Intermediate Hamiltonians for a Gaussian shell in two dimensions

In the continuum in two dimensions, H = −∇² + V(r) (ħ = 1, mass ½), with V(r) = −10e^(−(r − 1)²). Bound the lowest level E with m = 0 and with |m| = 1, by splitting off a solvable Coulomb Hamiltonian H₀ and projecting the rest on N functions. Errors, in brackets, are relative to the binding energy.

Bounds are rounded outwards (lower ones down, upper ones up), and the Sturmians' κ and Z in the safe direction. Errors come from the printed numbers.

Write H = H₀ + W with W > 0. By Cauchy–Schwarz, W ≥ Σ|i⟩(B⁻¹)ᵢⱼ⟨j| for any N functions, where Bᵢⱼ = ⟨i|1/W|j⟩. Bazley takes H₀'s lowest eigenstates, so the levels are bounded below by those of an N×N matrix, but capped at the first level of H₀ that is left out. Ritz's upper bound uses ⟨i|W|j⟩ in place of B⁻¹. Integrals and eigenvalues are enclosed in interval arithmetic, and errors are measured from the middle of a validated node count's interval. The tables give that matrix's lowest eigenvalue, the cap, and the resulting bounds.

For m = 0, −7.52806 < E < −7.52805, and the next level is between −2.217 and −2.216. The base potential −12.6/r leaves W = 12.6/r − 10e^(−(r − 1)²). H₀'s levels begin −158.76, −17.64 and −6.3504, and its first two reduced radial functions are √r e^(−63r/5) and (1 − 42r/5)√r e^(−21r/5). In the first, ⟨1/W⟩ ≈ 0.00661650, whose inverse 151.1373 replaces ⟨W⟩ ≈ 313.227. For N = 2, with normalized functions, B ≈ [[0.006616502, −0.002542448], [−0.002542448, 0.1234292]] and B⁻¹ ≈ [[152.343, 3.13803], [3.13803, 8.16645]].
N | matrix's lowest | cap | lower | Ritz | lower, next level
1 | −7.6227 | −17.64 | −17.7 (135%) | 155 (2160%) | −17.7 (699%)
2 | −11.436 | −6.3504 | −11.44 (52%) | −3.63 (52%) | −6.36 (187%)
3 | −10.805 | −3.24 | −10.81 (44%) | −7.01 (6.9%) | −5.82 (163%)
4 | −10.724 | −1.96 | −10.73 (43%) | −7.22 (4.1%) | −5.69 (157%)
6 | −10.683 | −3969/4225 | −10.69 (42%) | −7.30 (3.0%) | −5.63 (154%)
The cap sets the lower bound on E at N = 1.

Bound Coulomb states are not complete, but the Sturmians Sₙ, which are √r e^(−κr) times Laguerre polynomials orthonormal in the weight 1/r, are. With a base −Z/r, they make H₀ + κ² diagonal, with entries 2κ(n + 0.5) − Z for n = 0, 1, …. Projecting W on Sₙ/r then proves E ≥ −κ² if that diagonal plus B⁻¹ is positive, and no omitted entry is negative. Any Z ≥ 12 keeps W positive, and Z is taken about as large as the omitted entries allow. The Ritz column uses its own κ, at which −κ² is its result. For N = 1, κ = 4.2 and Z = 12.6 give the entries −8.4 and 0, and B⁻¹ ≈ 11.8213 lifts the first to 3.4. For N = 2, κ = 2.789 and Z = 13.9 give the entries −11.111, −5.533 and 0.045. Then B ≈ [[0.08091440, −0.01850461], [−0.01850461, 0.1429414]], and the sum [[1.62479, 1.64872], [1.64872, 1.67631]] has determinant 0.0054.
N | κ | Z | lower | Sturmian Ritz | time
1 | 4.2 | 12.6 | −17.7 (135%) | −3.57 (53%) | 60 ms
2 | 2.789 | 13.9 | −7.78 (3.3%) | −6.40 (15%) | 0.2 s
3 | 2.757 | 19.2 | −7.602 (0.98%) | −7.41 (1.6%) | 0.3 s
4 | 2.7467 | 24 | −7.545 (0.23%) | −7.41 (1.6%) | 0.5 s
6 | 2.74405 | 35 | −7.5299 (0.025%) | −7.516 (0.16%) | 0.7 s
From below, two Sturmians beat the best result with six bound states.

For |m| = 1, −5.94978 < E < −5.94977, and the next level is between −0.5264 and −0.5263. With the base −12.6/r, H₀'s levels begin −17.64, −6.3504 and −3.24, and its first two reduced radial functions are r^(3/2) e^(−21r/5) and (1 − 42r/25)r^(3/2) e^(−63r/25). In the first, ⟨1/W⟩ ≈ 0.0911387, whose inverse 10.9723 replaces ⟨W⟩ ≈ 27.9384. For N = 2, with normalized functions, B ≈ [[0.09113871, −0.1477438], [−0.1477438, 0.8609239]] and B⁻¹ ≈ [[15.2012, 2.60869], [2.60869, 1.60922]].
N | matrix's lowest | cap | lower | Ritz | lower, next level
1 | −6.668 | −6.3504 | −6.67 (12%) | 10.3 (273%) | −6.36 (1110%)
2 | −6.441 | −3.24 | −6.45 (8.4%) | −5.74 (3.5%) | −3.24 (516%)
3 | −6.259 | −1.96 | −6.26 (5.2%) | −5.876 (1.2%) | −1.96 (272%)
4 | −6.206 | −3969/3025 | −6.21 (4.4%) | −5.901 (0.82%) | −1.322 (151%)
6 | −6.174 | −0.7056 | −6.18 (3.9%) | −5.912 (0.63%) | −1.317 (150%)

The deeper base −36/r, tuned for N = 6, has the levels −144, −51.84 and −1296/49. In its lowest state, ⟨1/W⟩ ≈ 0.00478976, whose inverse 208.779 replaces ⟨W⟩ ≈ 282.996. For N = 2, with normalized functions, B ≈ [[0.004789758, −0.001912188], [−0.001912188, 0.01617633]] and B⁻¹ ≈ [[219.119, 25.9019], [25.9019, 64.8806]].
N | matrix's lowest | cap | lower | Ritz | lower, next level
1 | 64.78 | −51.84 | −51.9 (772%) | 139 (2440%) | −51.9 (9760%)
2 | 3.653 | −1296/49 | −26.5 (345%) | 8.4 (241%) | −26.5 (4930%)
3 | −5.371 | −16 | −16.0 (169%) | −4.58 (23%) | −16.0 (2940%)
4 | −5.94199 | −1296/121 | −10.72 (80%) | −5.879 (1.2%) | −10.8 (1950%)
6 | −5.95284 | −5.76 | −5.9529 (0.053%) | −5.936 (0.23%) | −5.76 (994%)
The cap sets the lower bound on E at N = 1, 2, 3 and 4.

With Sturmians, the entries are 2κ(n + 1.5) − Z. For N = 1, κ = 2.58 and Z = 12.7 give the entries −4.96 and 0.2, and B⁻¹ ≈ 4.99682 lifts the first to 0.037. For N = 2, κ = 2.472 and Z = 17.2 give the entries −9.784, −4.84 and 0.104. Then B ≈ [[0.0915223, −0.0305357], [−0.0305357, 0.119128]], and the sum [[2.16412, 3.06262], [3.06262, 4.33936]] has determinant 0.011.
N | κ | Z | lower | Sturmian Ritz | time
1 | 2.58 | 12.7 | −6.66 (12%) | −4.12 (31%) | 80 ms
2 | 2.472 | 17.2 | −6.12 (2.9%) | −5.71 (4.0%) | 0.2 s
3 | 2.4455 | 22 | −5.981 (0.52%) | −5.71 (4.0%) | 0.3 s
4 | 2.4421 | 26 | −5.964 (0.24%) | −5.895 (0.92%) | 0.6 s
6 | 2.43958 | 36 | −5.9516 (0.031%) | −5.932 (0.30%) | 0.7 s
From below, six Sturmians beat the best result with six bound states.